Certified bond orders and spin densities of an open chain of 7 sites in the attractive Hubbard model

The seven sites have one orbital each, and the six bonds are 1–2–…–7. The Hamiltonian is H = −t Σ hᵢⱼ + U Σ nᵢ↑nᵢ↓, where hᵢⱼ = Σσ (c†ᵢσ cⱼσ + h.c.) hops along a bond. Here t = 1 and U = −4, so energies are in units of t.

Consider the lowest state of this finite lattice model with five electrons and total spin S = Sᶻ = 1/2, or the equal mixture if there are several. We bound its expectation values of 12 local operators X, such as h₂₃, Sᶻ₄, n₁↑n₁↓ and S₂·S₃. A bond's order is ⟨hᵢⱼ⟩/2.

Bounds are rounded outwards (lower ones down, upper ones up, after a tiny safety margin that can shift even round values). Ratios and percentages come from the printed numbers.

The one-electron levels are ±1.848, ±1.414, ±0.765 and 0, so five free electrons leave an open shell, with one in the orbital at −0.765. Site by site, the frontier orbital is (0.46, 0.35, −0.19, −0.50, −0.19, 0.35, 0.46) at −0.765. A Lanczos vector of spin 1/2 over 735 determinants shows that the lowest doublet has ⟨H⟩ ≤ −12.3479, against −11.4753 for the best determinant found, a correlation energy of 0.8726. So that doublet's ⟨X⟩ lies between the least and greatest values over all moments that obey its ceiling on ⟨H⟩, make ⟨A†B⟩ a positive semidefinite matrix, and have ⟨A†Z⟩ = 0 for Z = Σnᵢ − 5 and the total Sᶻ − 1/2 and S⁺. They are also invariant under the symmetry (1↔7, 2↔6, 3↔5). A and B run over 1, cᵢσ, nᵢ, nᵢ↑nᵢ↓, cᵢ↑cᵢ↓ and the spins Sᵢ and the families below, together with adjoints, spin-rotated images and i ↔ j.

level | added | moments | ⟨H⟩ ≥ | room under the ceiling | room/correlation energy | seconds for all X
1 | nᵢ↓cᵢ↑ on the 7 sites | 225 | −13.0590 | 0.7111 | 81% | 1.6
2 | c†ⱼ↓cᵢ↑cᵢ↓ on the 6 bonds; nᵢcⱼ↑ on the 6 bonds | 667 | −12.5344 | 0.1865 | 21% | 9.0
3 | c†ᵢσ cⱼσ′ and cᵢσ cⱼσ′ on the 6 bonds; c†ₖ↓cᵢ↑cᵢ↓ on the 5 pairs i, k two bonds apart; nᵢcₖ↑ on the 5 pairs i, k two bonds apart; Sᶻᵢcⱼ↑ + S⁻ᵢcⱼ↓ on the 6 bonds | 1867 | −12.4082 | 0.0603 | 6.9% | 110
4 | stationarity conditions, ⟨[H, A†B]⟩ = 0, true of any eigenstate, for A and B of the form cᵢ↑ or nᵢ↓cᵢ↑ | 1867 | −12.4007 | 0.0528 | 6.1% | 120

Each end of each interval on ⟨X⟩ has its own verified certificate.

X | free electrons | level 1 | level 2 | level 3 | level 4 | symmetry-averaged trial state
h₁₂ | 1.304 | [0.26, 1.65] | [0.54, 1.34] | [0.707, 1.179] | [0.814, 1.058] | 0.968
h₂₃ | 1.225 | [0.23, 1.58] | [0.73, 1.39] | [0.865, 1.264] | [0.970, 1.157] | 1.084
h₃₄ | 1.115 | [0.25, 1.39] | [0.64, 1.24] | [0.798, 1.133] | [0.864, 1.057] | 0.953
h₂₃ − h₃₄ | 0.110 | [−0.96, 1.07] | [−0.38, 0.59] | [−0.183, 0.373] | [−0.050, 0.250] | 0.131
Sᶻ₁ | 0.107 | [−0.07, 0.21] | [−0.016, 0.131] | [0.0094, 0.0939] | [0.0354, 0.0564] | 0.0481
Sᶻ₂ | 0.062 | [−0.06, 0.24] | [−0.004, 0.157] | [0.027, 0.122] | [0.059, 0.090] | 0.073
Sᶻ₃ | 0.018 | [−0.07, 0.23] | [−0.005, 0.158] | [0.026, 0.121] | [0.058, 0.091] | 0.069
Sᶻ₄ | 0.125 | [−0.13, 0.35] | [−0.03, 0.25] | [0.035, 0.195] | [0.079, 0.145] | 0.121
n₁↑n₁↓ | 0.061 | [−0.01, 0.61] | [0.00, 0.35] | [0.031, 0.240] | [0.067, 0.194] | 0.106
n₂↑n₂↓ | 0.188 | [0.03, 0.70] | [0.13, 0.56] | [0.218, 0.476] | [0.273, 0.413] | 0.365
S₂·S₃ | −0.139 | [−0.24, 0.24] | [−0.20, 0.20] | [−0.0953, −0.0289] | [−0.0723, −0.0478] | −0.0623
S₃·S₄ | −0.113 | [−0.27, 0.24] | [−0.21, 0.20] | [−0.0808, −0.0191] | [−0.0624, −0.0335] | −0.0455

Level 3 proves that the interaction raises ⟨S₂·S₃⟩. Level 4 proves that the interaction raises ⟨n₁↑n₁↓⟩. No level proves that ⟨h₂₃⟩ > ⟨h₃₄⟩, as in the trial state. Subtracting level 4's intervals of h₂₃ and h₃₄ would give [−0.087, 0.293], 1.27 times as wide as bounding the difference itself. Stationarity narrows the intervals by 39% for n₁↑n₁↓ up to 75% for Sᶻ₁.

A worse trial state raises the ceiling. At level 3 the interval for h₃₄ then grows like this:

ceiling raised by | room | interval | width/√room
0 | 0.0603 | [0.798, 1.133] | 1.4
0.06 | 0.1203 | [0.716, 1.189] | 1.4
0.2 | 0.2603 | [0.574, 1.269] | 1.4
0.9 | 0.9603 | [0.107, 1.405] | 1.3

From the first row to the third, the width goes as the room to the power 0.50, near the ½ expected if the least energy at fixed ⟨X⟩ is quadratic in ⟨X⟩.